A particle in a polyomino of 14 squares with three partitions

· · · A · · ·
B C D E F G H
I J K L M N ·

A to N are unit squares. Walls of zero thickness stand between E and L, between J and K and between M and N. Bound the lowest eigenvalue λ of the continuum −∇² in the lettered region, with ψ = 0 on its walls. Then bound the probabilities of some well-occupied squares.

Bounds, including those on probabilities, are rounded outwards (lower ones down, upper ones up). Gaps and the probabilities' ranges come from the printed bounds.

Enlarging the region lowers λ, so the enclosing 7×3 box gives λ ≥ π²(1/49 + 1/9) ≥ 1.298. Rounding it into a disc of the same area 14 also lowers it (Faber–Krahn), so λ ≥ 2.4048²π/14 ≥ 1.297. Along a wall-to-wall chord of length ℓ, the kinetic energy is at least π²/ℓ² per unit probability. Summed over the axis-parallel chords through a point, 1/ℓ² is 1/49 + 1/4 = 53/196 in B, C, D, E, F and G; 1/9 + 1/4 = 13/36 in K and M; 1/4 + 1/4 = 1/2 in I and J; 1/49 + 1 = 50/49 in H; 1/9 + 1 = 10/9 in L; 1/4 + 1 = 5/4 in A and N. So λ ≥ 53π²/196 ≥ 2.668.

The inscribed 2×2 rectangle BCIJ gives λ ≤ π²/2 ≤ 4.935. A better trial state mixes the normalized ground states of two rectangles, each extended by zero: u₁ on BCIJ (2×2, level 4.935) and u₂ on BCDEFGH (7×1, level 10.08). Where they overlap, (∫uᵢuⱼ, ∫∇uᵢ·∇uⱼ) is (0.173, 0.465) for u₁u₂. These are rounded to the safe side, and ψ = 10u₁ + u₂ has ∫ψ² ≥ 104.46 and ∫|∇ψ|² ≤ 512.88, so λ ≤ 4.910.

Hersch's method gives each shared edge its own number p, and adds p∫ψ² over that edge to the energy on one side and −p∫ψ² on the other, which changes nothing in total. Each square then separates into intervals with these Robin coefficients at their ends (∞ at walls), and λ is at least the lowest square's level. The table gives each interval's two coefficients and its ground state, with rounded constants and coordinates measured within the square, and adds up the exact levels, each rounded down.

square | x ends: ground state | y ends: ground state | level ≥
A | (∞, ∞): sin(πx) | (−2.4, ∞): sinh(2.36(1−y)) | 9.86 − 5.56 = 4.30
B | (∞, −0.2): sin(1.43x) | (−0.1, ∞): sin(1.50(1−y)) | 2.05 + 2.26 = 4.31
C | (0.2, 0.6): cos(0.848x − 0.23) | (0.6, ∞): sin(1.88(1−y)) | 0.71 + 3.53 = 4.24
D | (−0.6, 1): sinh(0.420(1−x) + 0.45) | (1.3, ∞): sin(2.12(1−y)) | −0.18 + 4.49 = 4.31
E | (−1, 0.3): cosh(1.13(1−x) + 0.27) | (∞, 2.4): sin(2.36y) | −1.28 + 5.58 = 4.30
F | (−0.3, 1.2): sin(0.642(1−x) + 0.49) | (0.9, ∞): sin(1.99(1−y)) | 0.41 + 3.97 = 4.38
G | (−1.2, 2.4): sinh(1.11(1−x) + 0.50) | (2.4, ∞): sin(2.36(1−y)) | −1.23 + 5.58 = 4.35
H | (−2.4, ∞): sinh(2.36(1−x)) | (∞, ∞): sin(πy) | −5.56 + 9.86 = 4.30
I | (∞, −0.4): sin(1.26x) | (∞, 0.1): sin(1.63y) | 1.59 + 2.66 = 4.25
J | (0.4, ∞): sin(1.79(1−x)) | (∞, −0.6): sin(1.05y) | 3.20 + 1.10 = 4.30
K | (∞, 2.2): sin(2.33x) | (∞, −1.3): sinh(0.978y) | 5.41 − 0.96 = 4.45
L | (−2.2, −1): cosh(2.31(1−x) − 0.46) | (∞, ∞): sin(πy) | −5.35 + 9.86 = 4.51
M | (1, ∞): sin(2.03(1−x)) | (∞, −0.9): sin(0.542y) | 4.11 + 0.29 = 4.40
N | (∞, ∞): sin(πx) | (∞, −2.4): sinh(2.36y) | 9.86 − 5.56 = 4.30

Hence λ ≥ 4.24, set by C. Subdividing tightens this. Each row below uses the optimal p on its grid for the lower bound, and Rayleigh–Ritz with piecewise biquadratic functions for the upper one. Graded parts grow as 1:3:5:… from both ends.

parts per side | numbers p | functions | lower | upper | gap/upper | time
1 | 15 | 30 | 4.29 | 4.74 | 9.5% | 7 ms
2 equal | 86 | 172 | 4.44 | 4.67 | 4.9% | 20 ms
4 equal | 396 | 792 | 4.53 | 4.65 | 2.6% | 40 ms
8 equal | 1688 | 3376 | 4.577 | 4.634 | 1.2% | 0.2 s
8 graded | 1688 | 3376 | 4.602 | 4.626 | 0.52% | 0.2 s
16 graded | 6960 | 13920 | 4.6162 | 4.6237 | 0.16% | 0.8 s

The certificate's 4.24 closes 80% of the gap between the chords' 2.668 and the upper bound 4.6237.

Add a potential ±v where the ground state has probability P. As a trial state it gives λ(±v) ≤ λ ± vP, so with λ ≤ 4.6237, Hersch's lower bounds on λ(+v) and λ(−v) confine P.

place | v | λ(+v) ≥ | λ(−v) ≥ | proved range of P | best trial state
C | 0.5 | 4.7628 | 4.4514 | 27.8% to 34.5% | 31.0%
J | 1 | 4.8318 | 4.3627 | 20.8% to 26.1% | 23.5%
B | 1 | 4.8071 | 4.3864 | 18.3% to 23.8% | 21.2%
I | 1 | 4.7975 | 4.3950 | 17.3% to 22.9% | 20.2%